Local-energy lower bounds in the ³S sector of charges −1, −1, +3/2 with masses 1, 1, 1

Particles 1, 2 and 3 have charges −1, −1, +3/2 and masses 1, 1, 1, and move in continuous space. The first two are identical, with spin ½. With ħ = 1,
H = p₁²/2 + p₂²/2 + p₃²/2 − 1.5/r₁ − 1.5/r₂ + 1/r₁₂,
where r₁ and r₂ are measured from particle 3 and p₃ = −p₁ − p₂.
The ³S sector has L = 0, even parity and antisymmetry in the positions of 1 and 2. Its continuum starts at E∞ = −0.5625, the 1s energy of the pair (1, 3), whose reduced mass is 0.5. Bound the bottom E₁ of its spectrum from below without knowing any higher level, with gaps relative to the binding energy B = E∞ − E₁.

Bounds and the final range are rounded outwards (lower ends down, upper ends up). Gaps come from the printed numbers.

Barta's inequality. Exchange symmetry forces a node on r₁ = r₂. Take φ = N exp(−S) with N = (r₂² − r₁²), which needn't be normalizable. Writing ψ = φf gives ⟨H⟩ = ∫ |φ|² Σᵢ|∇ᵢf|²/(2mᵢ) + ⟨Hφ/φ⟩, so E₁ is at least the infimum of the local energy Hφ/φ = V + Σᵢ(ΔᵢS − |∇ᵢS|² + 2∇ᵢS·∇ᵢN/N)/(2mᵢ), as the kinetic energy annihilates N. The poles of the potential V cancel if S's slope in each distance is exactly that pair's reduced mass times its attraction, divided by 1 plus the order of N's zero where that pair meets, here 0.5 × 1.5 and −0.5 × 1/2. That gives S₀ = 0.75r₁ + 0.75r₂ − 0.25r₁₂ and, with θᵢ the angle at particle i,
Hφ/φ = −1.1875 + 0.1875 cos θ₁ + 0.1875 cos θ₂ − 0.5625 cos θ₃ + (3 + 1.5 cos θ₃)/(r₁ + r₂),
whose last term is positive and vanishes far out. The rest is least on a straight line, since a stationary triangle would need all three cosines' coefficients to share a strict sign. With particle 1, 2 or 3 in the middle it is −1.75, −1.75 or −0.25, so E₁ ≥ −1.75. Dropping the repulsion and p₃² gives −1.40625, which is better. From above, 142 Hylleraas terms give E₁ ≤ −0.590811, which sets the scale B ≈ 0.02831.

Cubic corrections. Take S = S₀ + P/(ℓ² + r₁² + r₂²) with ℓ = 7, where the cubic P leaves those slopes unchanged wherever two particles meet. Hφ/φ is concave in P, so the best P solves a convex problem. Its terms were dropped one at a time, always the one least missed on a sample of triangles. The table admits them in the reverse order, and gives the best bound so far:
term added | E₁ ≥ | gap/B
(r₁³ + r₂³) | −1.203 | 22
(r₁ + r₂)(r₁r₂ − r₁₂²) | −0.783 | 6.8
r₁₂³ | −0.772 | 6.4
[r₁r₂(r₁ + r₂ − r₁₂) + r₁₂(r₁² + r₂²)/2] | −0.742 | 5.3
r₁₂² | −0.741 | 5.3
(r₁² + r₂²) | −0.741 | 5.3
With all the terms, ℓ = 1 gives −0.856, ℓ = 3 gives −0.796 and ℓ = 20 gives −0.79.

Certificates. Clearing denominators turns Hφ/φ − E into a polynomial of degree 12, and its Bernstein coefficients are checked to be nonnegative on boxes of size and shape that cover all triangles, however large. With P's coefficients rounded, which can cost a little,
P = −0.77(r₁³ + r₂³) proves E₁ ≥ −1.203;
P = −0.36(r₁³ + r₂³) − 0.16(r₁ + r₂)(r₁r₂ − r₁₂²) proves E₁ ≥ −0.788;
P = −0.52(r₁³ + r₂³) − 0.13r₁₂³ − 0.29(r₁ + r₂)(r₁r₂ − r₁₂²) + 0.19[r₁r₂(r₁ + r₂ − r₁₂) + r₁₂(r₁² + r₂²)/2] proves E₁ ≥ −0.748. On a few triangles, the local energy of S₀ compares as follows with that for the last P, whose three parts use the unrounded slopes:
r₁, r₂, r₁₂ | Hφ/φ for S₀ | S's three slopes | V | terms linear in S | quadratic term | Hφ/φ
2, 4, 2 | −1.00 | 0.649, 0.447, −0.166 | −0.63 | 0.86 | −0.97 | −0.74
2, 4, 4 | −0.55 | 0.676, 0.484, −0.133 | −0.88 | 0.91 | −0.71 | −0.68
2, 4, 6 | 0 | 0.736, 0.553, −0.145 | −0.96 | 0.74 | −0.27 | −0.49
2, 10, 8 | −1.38 | 0.718, 0.196, −0.00948 | −0.775 | 0.873 | −0.700 | −0.602
4, 20, 20 | −0.91 | 0.774, 0.149, 0.0655 | −0.40 | 0.41 | −0.65 | −0.64
8, 10, 2 | −1.50 | 0.482, 0.322, −0.158 | 0.16 | −0.07 | −0.54 | −0.45

What holds the cubic bound down at ℓ = 7. The dual optimum (uncertified) is a distribution over the triangles where Hφ/φ is least, here with r₁ ≤ r₂. Each row merges nearby triangles and shows the heaviest:
weight | r₁, r₂, r₁₂
35% | infinitely large, as ≈ 0 : 1.00 : 1.00 (flat)
32% | 10.1, 29.7, 38.7
20% | 1.20, 4.46, 3.26 (flat)
13% | 5.11, 5.23, 8.89
< 1% | all others

Higher degrees. Take S = S₀ + P/(ℓ² + r₁² + r₂²)ⁿ, with P of degree 2n + 1 and ℓ from a coarse scan:
n | coefficients | ℓ | E₁ ≥ | gap/B | seconds
1 | 6 | 7 | −0.741 | 5.3 | 0.5
2 | 23 | 20 | −0.59998 | 0.32 | 2
3 | 55 | 10 | −0.59215 | 0.047 | 7
4 | 106 | 10 | −0.59102 | 0.0074 | 70
So −0.59102 ≤ E₁ ≤ −0.590811. The binding energy lies between 0.028311 and 0.028520.